The best order of 7 unequal inverse-square repellers in a linear harmonic trap

7 classical particles move on the x axis: 1 of kind A (charge q = 1, trap energy x²) and 6 of kind B (charge q = 1, trap energy 1.5x²). A pair at distance r adds qq′/r². Find the order in the ground state, and enclose its energy E₀.

Bounds, including the cost of other orders, are rounded outwards (lower ones down, upper ones up), and the closest rival's energy down and its slack up. Percentages come from the printed bounds.

Clusters first. Write each trap energy as kx²/2. The k total 20, so Lagrange's identity bounds the trap energy below by Σ_pairs kk′r²/40, and each pair can be minimized alone.
pair | number | energy | best r | minimum
AB | 6 | (3/20)r² + 1/r² | 1.607 | 0.7746
BB | 15 | (9/40)r² + 1/r² | 1.452 | 0.9487
So E₀ ≥ 18.87. The sum of a triple's three such pair energies has the minimum (certified as below) ABB 2.959 (×15), BBB 3.486 (×20). Each pair lies in 5 triples, and dividing the total by 5 gives E₀ ≥ 22.82. The 35 clusters of 4, divided by 10, give 26.13. The 21 clusters of 5, divided by 10, give 29.06.

In a fixed order each pair energy is convex in x′ − x, so it lies above its tangent at trial positions, a constant force 2qq′/r³. The particles then decouple. With G the net force on one from the others, minimizing kx²/2 − Gx gives E ≥ E_trial − Σ (kx − G)²/(2k) for that whole order. Take ABBBBBB at −2.23, −1.4, −0.72, −0.09, 0.54, 1.2, 1.95. For each later particle, a row gives the distance, the pair energy and the force on that particle.
A₁ | 0.83, 1.4516, 3.498 | 1.51, 0.4386, 0.581 | 2.14, 0.2184, 0.204 | 2.77, 0.1303, 0.094 | 3.43, 0.085, 0.05 | 4.18, 0.0572, 0.027
B₂ | 0.68, 2.1626, 6.361 | 1.31, 0.5827, 0.89 | 1.94, 0.2657, 0.274 | 2.6, 0.1479, 0.114 | 3.35, 0.0891, 0.053
B₃ | 0.63, 2.5195, 7.998 | 1.26, 0.6299, 1 | 1.92, 0.2713, 0.283 | 2.67, 0.1403, 0.105
B₄ | 0.63, 2.5195, 7.998 | 1.29, 0.6009, 0.932 | 2.04, 0.2403, 0.236
B₅ | 0.66, 2.2957, 6.957 | 1.41, 0.503, 0.713
B₆ | 0.75, 1.7778, 4.741
particle | G | kx | slack
A₁ | −4.454 | −4.46 | 9.0×10⁻⁶
B₂ | −4.194 | −4.2 | 6.0×10⁻⁶
B₃ | −2.444 | −2.16 | 0.013
B₄ | −0.074 | −0.27 | 0.0064
B₅ | 1.696 | 1.62 | 0.00096
B₆ | 3.595 | 3.6 | 4.2×10⁻⁶
B₇ | 5.875 | 5.85 | 0.00010
The rows' pair energies sum to 2.3811 + 3.248 + 3.561 + 3.3607 + 2.7987 + 1.7778, and the trap adds 17.0038. The minimum for ABBBBBB is therefore in [34.110, 34.132].

trial for ABBBBBB | lower | upper | gap/E₀
equal spacing 0.7 from −2.2, matched to the equilibrium | 28.4 | 34.6 | 18%
equilibrium rounded to 0.1 | 31.5 | 34.3 | 8.2%
equilibrium rounded to 0.01 | 34.110 | 34.132 | 0.064%
equilibrium rounded to 0.001 | 34.12993 | 34.13026 | 0.00097%
Measured from the final upper bound, the cluster bounds leave 45%, 33%, 23% and 15%.

The closest rival, BABBBBB, taken at −2.1, −1.37, −0.69, −0.06, 0.57, 1.22, 1.97, has the unbalanced forces 0.02, 0.188, −0.247, 0.112, −0.344, 0.292, −0.012, so it can't go below its energy less its slack, 35.505 − 0.056 = 35.449. Certifying all 4 orders (up to reflection) at their equilibria, in interval arithmetic, took under 0.01 s.
rank | order | spacings | E, at least
1 | ABBBBBB | 0.83, 0.68, 0.64, 0.63, 0.66, 0.75 | 34.13024
2 | BABBBBB | 0.73, 0.67, 0.63, 0.63, 0.66, 0.75 | 35.50
3 | BBABBBB | 0.74, 0.65, 0.63, 0.62, 0.65, 0.75 | 36.16
4 | BBBABBB | 0.74, 0.65, 0.62, 0.62, 0.65, 0.74 | 36.37
The first equilibrium's energy is at most 34.13025. So 34.13024 ≤ E₀ ≤ 34.13025, and the ground state is ABBBBBB. Any inequivalent order costs at least 1.3 more, about 3.8% of E₀.